Two-sided bounds on the ionization energies of HPO

HPO lies in the yz plane, with z pointing from P to O and H on the +y side. It has P–H = 1.48 Å, P–O = 1.50 Å and ∠HPO = 105°. Ĥ is the Coulomb Hamiltonian of 12 electrons (12 more are frozen) in 9 orbitals: 6a′² 7a′² 8a′² 9a′² 2a″² 10a′² of Hartree–Fock (RHF) in cc-pVDZ, and the 3 virtual combinations closest to the STO-3G space. Its rounded integrals define a finite-basis problem, not the continuum one. Energies are in eV, with totals counted from E(RHF) = −416.140 Eh. The Fock levels are 6a′ −36.26 (77% on O), 7a′ −21.21 (55% on P), 8a′ −16.24 (58% on O), 9a′ −14.68 (69% on O), 2a″ −13.51 (70% on O), 10a′ −10.65 (45% on P), 3a″ 3.31 (70% on P), 11a′ 10.64 (57% on P) and 12a′ 13.97 (66% on P). Percentages are uncertified weights of orbitals on atoms and, below, of vectors in excitations i → a of the RHF determinant (only the largest are listed).

ψ is the lowest of 1316 ¹A′ states (in Cs). Bound the vertical ionization energies I₁ ≤ I₂ ≤ …, counted within each symmetry, to ²A′ and ²A″ states of HPO⁺ in the same orbitals, with trial spaces of up to n + 1 holes and n particles (1h, 2h1p, …) and sharp floors under higher levels. Bounds are rounded outwards. Widths are taken from the printed bounds; other table entries, intermediate steps and diagnostics use unrounded values.

As exceptions, the intervals for I + ε and comparisons between bounds come from the printed numbers. In the tables, the Ritz value θ₁ is an upper bound, and so is rounded up.

A converged Temple bound fixes ψ's energy at −2.4948. Counted from there, Ritz values θ_j are upper bounds on I_j. Let W be the Gram matrix of their residuals, with W₁₁ = σ₁². Let β_m be level m + 1, rounded down after an untimed diagonalization and proved by a Cholesky factorization, so that I_(m+1) ≥ β_m. If θ_m < β_m, the eigenvalues of the m×m matrix θ_j δ_jk − W_jk/√((β_m − θ_j)(β_m − θ_k)) are lower bounds on I₁ to I_m (Lehmann; Temple for m = 1).

²A′ has 3080 states, beginning with 88% 10a′ hole, 76% 9a′ hole, 72% 8a′ hole and 82% 2a″ 10a′ → 3a″, and β₁ = 12.99, β₂ = 14.51 and β₃ = 16.05. The bare 10a′ hole has θ = 10.654 + 2.495, and 31% of its variance is from 2h1p terms; its largest part is 10% 2a″² 10a′ → 3a″². At 4h3p, θ₁ = 9.807, θ₂ = 13.055, W₁₁ = 4.391, W₂₂ = 4.344 and |W₁₂| = 1.421. Temple gives I₁ ≥ 9.807 − 4.391/(12.99 − 9.807) ≈ 8.42. For m = 2 the diagonal is 9.807 − 4.391/4.703 = 8.87 and 13.055 − 4.344/1.455 = 10.07, and the coupling 1.421/√(4.703×1.455) = 0.543, so I₁ ≥ 8.66 and I₂ ≥ 10.27.
space | size | ms | θ₁ | σ₁ | I₁ ≥ (m = 1) | I₁ ≥ (m = 2) | I₁ ≥ (m = 3) | I₂ without β₁ | I₃ without β₂
1h | 5 | 25 | 13.15 | 11.4 | – | – | – | ≤ 17.18 | ≤ 18.74
2h1p | 67 | 25 | 11.55 | 8.42 | −37.69 | – | – | ≤ 14.67 | ≤ 16.09
3h2p | 422 | 34 | 9.98 | 3.88 | 4.99 | −2.01 | 1.17 | [7.05, 13.31] | [8.26, 14.82]
4h3p | 1322 | 270 | 9.81 | 2.10 | 8.42 | 8.66 | 9.00 | [11.44, 13.06] | [12.24, 14.58]
5h4p | 2411 | 2200 | 9.754 | 0.670 | 9.614 | 9.658 | 9.681 | [12.85, 13.00] | [14.29, 14.53]
6h5p | 2965 | 4600 | 9.7489 | 0.159 | 9.7410 | 9.7434 | 9.7448 | [12.980, 12.993] | [14.508, 14.520]
At 6h5p, m = 3 is 1.9 times as tight as Temple. At 3h2p, m = 2 is 2.4 times looser than Temple.

²A″ has 2968 states, beginning with 89% 2a″ hole, 75% 10a′² → 3a″, 75% 9a′ 10a′ → 3a″ and 67% 9a′ 10a′ → 3a″, and β₁ = 13.62, β₂ = 16.43 and β₃ = 17.31. The bare 2a″ hole has θ = 13.511 + 2.495, and 38% of its variance is from 2h1p terms; its largest part is 10% 2a″² → 3a″. At 4h3p, Temple gives I₁ ≥ 13.080 − 1.400²/(13.62 − 13.080) ≈ 9.45.
space | size | ms | θ₁ | σ₁ | I₁ ≥ (m = 1) | I₁ ≥ (m = 2) | I₁ ≥ (m = 3)
1h | 1 | 10 | 16.01 | 10.4 | – | – | –
2h1p | 47 | 28 | 14.28 | 6.84 | – | −170 | –
3h2p | 382 | 37 | 13.24 | 3.41 | −17.22 | −3.92 | −390
4h3p | 1282 | 260 | 13.08 | 1.40 | 9.45 | 11.46 | 8.13
5h4p | 2335 | 2400 | 13.054 | 0.405 | 12.764 | 13.004 | 13.014
6h5p | 2873 | 4900 | 13.0523 | 0.102 | 13.0337 | 13.0491 | 13.0497
At 5h4p, m = 3 is 7.2 times as tight as Temple.

The best bounds, including those from β, compare with Koopmans' theorem (ε is the Fock level, as rounded) as follows, for the distinct tabulated levels enclosed to within 2 eV:
state | largest part | I | width/I | Koopmans' −ε | I + ε
1 ²A′ | 88% 10a′ hole | [9.7448, 9.7489] | 0.042% | 10.65 | [−0.9052, −0.9011]
2 ²A′ | 76% 9a′ hole | [12.99, 12.993] | 0.023% | 14.68 | [−1.690, −1.687]
1 ²A″ | 89% 2a″ hole | [13.0497, 13.0523] | 0.020% | 13.51 | [−0.4603, −0.4577]
3 ²A′ | 72% 8a′ hole | [14.51, 14.520] | 0.069% | 16.24 | [−1.730, −1.720]

So 2 ²A′ lies at least 0.0567 eV below 1 ²A″, against Koopmans' order.